Weighted clusters for the spin-1/2 Heisenberg model on a partly bond-decorated maple-leaf lattice, J = (0.5, 1, 0.4)

Spins 1/2 sit on the infinite maple-leaf lattice with an extra site on each bond of one kind. Its 2D cell has nine sites (A1 to A6, B1 to B3), and B2(−1,0) is B2 shifted by (−1,0) cells. Each cell's 18 bonds form three symmetry classes:
class 1, J₁ = 0.5: A1–A2, A1–A5, A2–A5, A3–A4, A3–A6, A4–A6 (original bonds, making triangles)
class 2, J₂ = 1: A1–B3, A2–B2, A3–B1, A4–B2(−1,0), A5–B1, A6–B3(0,1) (making three-site paths)
class 3, J₃ = 0.4: A1–A3(0,−1), A1–A4(1,0), A2–A3, A2–A6(1,0), A4–A5, A5–A6(0,−1) (original bonds, making hexagons)
H = Σ J Sᵢ·Sⱼ counts each bond once, with ħ = 1. Bound the ground-state energy per site, e.

Bounds are rounded outwards (lower ones down, upper ones up). Unless stated otherwise, gaps and percentages come from the printed numbers.

Let c₁, c₂, c₃ be the means of ⟨S·S⟩ over each class. Then e = (1/3)c₁ + (2/3)c₂ + (4/15)c₃. Adding angular momenta shows 2c₂ ≥ −1 on a two-arm star (B1, A3, A5), 2c₁ + c₂ + 2c₃ ≥ −7/4 on a five-arm star (A1, A2, A5, B3, A3(0,−1), A4(1,0)) and 3c₁ ≥ −3/4 on a triangle (A1, A2, A5). Multiplying by 4/15, 2/15 and 1/45 and summing gives e ≥ −0.5167.

Any state bounds e from above. These repeat a unit along the given cell vectors, perhaps with commuting or disjoint gates on top, so that interval arithmetic can evaluate them on the infinite lattice.
optimized unit | repeated by | e ≤
27 unentangled spins | (1,2) (1,−1) | −0.2610
27 spins with 54 commuting gates exp(−iθSᶻSᶻ), one a bond, in local axes | (1,2) (1,−1) | −0.3845
one 15-site and one 12-site cluster | (1,2) (1,−1) | −0.3981
one 15-site and one 12-site cluster joined by four 4-site gates | (1,2) (1,−1) | −0.4053

For Anderson's cluster bound, spread one cell's total couplings, 3 for c₁, 6 for c₂ and 2.4 for c₃, over the matching terms in a cluster, to make an operator W. Averaged over its symmetry copies, ⟨W⟩ = 9e in the ground state, so e ≥ λ/9 for its lowest eigenvalue λ. The weights can be tuned, and other terms added with weights that cancel over equivalent places, since neither changes that average. These are five of 46 clusters tried with tuned weights, each the best trade-off of bound and simplicity in its size range, except V, picked as a weaker contrast:
I, A1 with four of its five neighbours and one further site: A1, A2, A5, B3, A3(0,−1), A6(0,−1)
II, A1 with its five neighbours and two further sites: A1, A2, A5, B3, A4(1,0), A3(0,−1), A6(0,−1), B2
III, A1 with its five neighbours and five further sites: A1, A2, A5, B3, A4(1,0), A3(0,−1), A6(0,−1), B2, A6(1,0), B1, A3
IV, A1 with its five neighbours and seven further sites: A1, A2, A5, B3, A4(1,0), A3(0,−1), A6(0,−1), B2, A6(1,0), A4(0,−1), B1, A3, B1(0,−1)
V, a square with seven of its nine neighbours and two further sites: A1, A2, A6(1,0), A4(1,0), B2, A5, A3(1,0), B3, B3(1,1), A3(0,−1), A5(1,1), A6(0,−1), A1(1,1)

The table has certified lower bounds on e, with the number of free weights in brackets. The gap is from a row's best bound to the best trial state's energy, relative to that energy's magnitude, 0.4053.
cluster | sites | bonds by class | equal weights | tuned weights | added pair terms | added four-site terms | gap | seconds
I | 6 | 4+2+2 | −0.5192 | −0.4750 (5) | −0.4742 (6) | −0.4713 (12) | 16% | <0.1
II | 8 | 4+4+3 | −0.4766 | −0.4482 (8) | −0.4447 (13) | −0.4402 (34) | 8.6% | 0.3
III | 11 | 5+6+5 | −0.4866 | −0.4378 (13) | −0.4369 (37) | not run | 7.8% | 1
IV | 13 | 7+7+5 | −0.4734 | −0.4353 (16) | −0.4336 (49) | not run | 7.0% | 8
V | 13 | 8+6+6 | −0.4708 | −0.4421 (7) | −0.4391 (14) | not run | 8.3% | 2
On IV, tuned weights close 56% of the gap from −0.4734 and added pair terms 2.5%. The 11 sites of III beat the 13 of V by 0.0022.

Number the sites of III from 1 to 11. Each row's terms share its weight evenly.
for | terms | equal weight | mean in a ground state of that W | tuned weight
c₁ | 1–2 | 0.6 | −0.085 | 1.21
c₁ | 1–3 | 0.6 | −0.177 | 1.1
c₁ | 2–3 | 0.6 | −0.181 | 1.03
c₁ | 5–9 | 0.6 | −0.489 | −0.18
c₁ | 6–7 | 0.6 | −0.483 | −0.16
c₂ | 1–4 | 1 | −0.495 | 1.35
c₂ | 2–8 | 1 | −0.464 | 1.44
c₂ | 3–10 | 1 | −0.435 | 0.94
c₂ | 4–7 | 1 | −0.466 | 0.72
c₂ | 5–8 | 1 | −0.487 | 0.8
c₂ | 10–11 | 1 | −0.533 | 0.75
c₃ | 1–5 | 0.48 | −0.115 | 0.61
c₃ | 1–6 | 0.48 | −0.422 | 0.37
c₃ | 2–9 | 0.48 | −0.414 | 0.36
c₃ | 2–11 | 0.48 | −0.202 | 0.68
c₃ | 3–7 | 0.48 | −0.198 | 0.38
Equal weights let c₁ be −0.489 on 5–9 but −0.085 on the equivalent 1–2. Tuning gives these two terms the weights −0.18 and 1.2, and both means become −0.174 in a mixture of the tuned W's lowest states. For total Sᶻ = 1/2, 3/2, 5/2, 7/2, 9/2, W's lowest levels are −3.9403, −3.9166, −3.4886, −2.2540, −0.3949, and no other sector goes below the least of them. With these rounded weights, interval Cholesky factorization proves W ≥ −3.9403, so e ≥ −0.4379. The table's −0.4378 comes from a separate certificate, with the weights tuned to seven decimals.

That optimum still tells apart operators that the lattice makes equivalent. Added terms equalize the sets (a), (b) and (c) in turn, each the best of up to four tried, using seven of the 24 further free weights.
set | added terms | mean just before its turn | weight
(a) | S·S on 1–11 | 0.016 | 0.12
(a) | S·S on 2–7 | 0.0004 | −0.04
(a) | S·S on 3–5 | −0.003 | −0.08
(b) | S·S on 1–8 | 0.144 | 0.08
(b) | S·S on 2–10 | 0.140 | −0.06
(b) | S·S on 3–4 | 0.134 | −0.24
(b) | S·S on 4–6 | 0.153 | 0.08
(b) | S·S on 8–9 | 0.150 | 0.14
(c) | S·S on 1–9 | 0.014 | 0.08
(c) | S·S on 3–6 | −0.015 | −0.08
The 16 earlier weights are now 1.32, 0.93, 1.03, −0.11, −0.17, 1.41, 1.53, 0.83, 0.69, 0.84, 0.7, 0.63, 0.39, 0.43, 0.71, 0.24. With this rounding, W ≥ −3.9360, so e ≥ −0.4374, a gain of 0.0005. With unrounded weights, the three steps bring 23%, 40% and 37% of the gain. The table's −0.4369 comes from a separate certificate, with all 37 free weights tuned to seven decimals.

The best lower bound is the table's entry for IV with added pair terms, whose certificate isn't printed. So −0.4336 ≤ e ≤ −0.4053, which is 0.1443 to 0.1726 below the unentangled state's −0.2610. Diagonalizing 18 sites with periods (1,2) (1,0) gives an uncertified −0.4192.
uncertified mean | optimum of cluster IV | best trial state | difference × coefficient in e
c₁ | −0.1684 | −0.1428 | 0.0085
c₂ | −0.4656 | −0.4684 | −0.0019
c₃ | −0.2514 | −0.1706 | 0.0215
The last column adds up to 0.0281, which differs from cluster IV's gap of 0.0283 owing to rounding.

Retuning cluster IV, without added terms, at other values of J₁ gives these bounds, beside its uncertified means:
J₁ | e ≥ | c₁ | c₂ | c₃
−0.1 | −0.3817 | −0.09 | −0.47 | −0.29
0.1 | −0.3957 | −0.12 | −0.47 | −0.28
0.3 | −0.4140 | −0.15 | −0.47 | −0.27
0.7 | −0.4588 | −0.18 | −0.46 | −0.25
0.9 | −0.4840 | −0.19 | −0.46 | −0.23
1.3 | −0.5380 | −0.21 | −0.45 | −0.22
Used as a trial state at another J₁, the original ground state has energy e + ((2/3)c₁)(J₁ − 0.5), which can't be below that row's bound. Since e ≤ −0.4053, J₁ = 1.3 gives c₁ ≥ (−0.5380 + 0.4053)/(8/15) ≥ −0.249 and J₁ = −0.1 gives c₁ ≤ (−0.3817 + 0.4053)/(−0.4) ≤ −0.059.